Stability against breakup of charges (+3, −1, −1, −2, +1) of masses (10, 3, 3, 3, 1)

Five point charges move in continuous three-dimensional space, with H = Σ pᵢ²/2mᵢ + Σᵢ<ⱼ qᵢqⱼ/rᵢⱼ and ħ = 1. Particles 1 to 5 have charges +3, −1, −1, −2, +1 and masses 10, 3, 3, 3, 1. E is the bottom of the spectrum, at zero total momentum, with identical particles symmetric in space. Labels such as 12 name groups of particles. Is there a bound state, and by how much?

All bounds are rounded outwards (lower ones down, upper ones up). Percentages come from the printed numbers and, except the first trial function's, are rounded down.

By the HVZ theorem the continuum starts at the lowest breakup into two fragments. A trial energy proves binding only against lower bounds on those. A fragment with no attraction counts as 0, and a pair with attraction −g/r and ν = 1/mᵢ + 1/mⱼ has −g²/(2ν). Triples are bounded below by a verified local energy (Barta) or by their pairs, and quadruples by a splitting into triples. Upper bounds come from Gaussians or from their own breakups. Rounded outwards:
12, 13: g = 3, ν = 13/30, energy [−10.385, −10.384]
14: g = 6, ν = 13/30, energy [−41.539, −41.538]
25, 35: g = 1, ν = 4/3, energy −0.375
45: g = 2, ν = 4/3, energy −1.5
123: [−16.825, −16.801], at least 61% below its pair 12
124, 134: [−43.157, −43.070], at least 3.6% below its pair 14
125, 135: [−10.410, −10.384], not shown to be below its pair 12
145: [−41.601, −41.538], not shown to be below its pair 14
235: [−0.403, −0.400], at least 6.6% below its pair 25
245, 345: [−1.503, −1.500], not shown to be below its pair 45
1234: [−43.575, −43.143]
1235: [−16.982, −16.801]
1245, 1345: [−43.268, −43.070]
2345: [−1.503, −1.500]

The breakups, up to symmetry, are:
fragments | their charges | energy
124 + 35 | 0, 0 | [−43.532, −43.445]
1234 + 5 | −1, +1 | [−43.575, −43.143]
1245 + 3 | +1, −1 | [−43.268, −43.070]
235 + 14 | −1, +1 | [−41.942, −41.938]
145 + 23 | +2, −2 | [−41.601, −41.538]
123 + 45 | +1, −1 | [−18.325, −18.301]
1235 + 4 | +2, −2 | [−16.982, −16.801]
245 + 13 | −2, +2 | [−11.888, −11.884]
125 + 34 | +3, −3 | [−10.410, −10.384]
2345 + 1 | −3, +3 | [−1.503, −1.500]
234 + 15 | −4, +4 | 0
The threshold is in [−43.575, −43.445]. If the lowest breakup has oppositely charged fragments, their 1/r tail binds them. So it's enough to get below the breakups whose fragments aren't oppositely charged, which lie at or above −43.532 (124 + 35).

A first trial function is exp(−Σ aᵢⱼrᵢⱼ²), with a₁₂ = a₁₃ = 0.74, a₁₄ = 54, a₂₅ = a₃₅ = 0.058, a₄₅ = 0.033 and the rest zero. Its kinetic energy is (3/2)Σaν ≈ (3/2)(2 × 0.74 × 13/30 + 54 × 13/30 + 2 × 0.058 × 4/3 + 0.033 × 4/3) ≈ 36.4. Each ⟨1/r⟩ is √(8/(πΩ)), where Ω is the pair's resistance in a network of conductances aᵢⱼ: Ω₁₂ = Ω₁₃ = 1.291, Ω₁₄ = 0.01851, Ω₁₅ = 7.115, Ω₂₃ = 2.506, Ω₂₄ = Ω₃₄ = 1.309, Ω₂₅ = Ω₃₅ = 7.371, Ω₄₅ = 7.125. The potential energy is −6 × 1.404 − 6 × 11.73 + 3 × 0.5982 + 1.008 + 4 × 1.395 − 2 × 0.5878 − 2 × 0.5978 ≈ −72.8. The total, about −36.4, is 16% short of −43.575.

Sums of such Gaussians, symmetrized and with every aᵢⱼ locally optimized as a random search adds terms, under a growing cap on their widths, give in ball arithmetic the upper bounds U. Margins are relative, and rounded down.
Gaussians | U | margin below −43.575 | below −43.445 (no proof) | seconds
1 | −36.6 | −16.1% | −15.8% | 0.04
4 | −42.9 | −1.55% | −1.26% | 0.2
12 | −43.3 | −0.632% | −0.334% | 0.9
35 | −43.491 | −0.193% | 0.105% | 2.3
100 | −43.526 | −0.113% | 0.186% | 6.7
300 | −43.533 | −0.0964% | 0.202% | 30

U first passes −43.532 with 300 Gaussians, so the system is bound. But U doesn't get below −43.575, so no least binding energy is proved. A separate splitting of H into triples gives E ≥ −44.38, so the binding energy is at most 0.935.

In the last trial state (⟨1/r⟩ is rounded so as to raise the energy, and ⟨r⟩ is uncertified):
pairs | qᵢqⱼ | ⟨1/r⟩ | ⟨r⟩ | ⟨r⟩ of the pair alone
12, 13 | −3 | 2.2061 | 0.893 | 0.217
14 | −6 | 13.700 | 0.110 | 0.108
15 | +3 | 0.62381 | 2.16 | –
23 | +1 | 0.98573 | 1.41 | –
24, 34 | +2 | 2.0341 | 0.902 | –
25, 35 | −1 | 0.68509 | 2.10 | 2.00
45 | −2 | 0.62425 | 2.16 | 1.00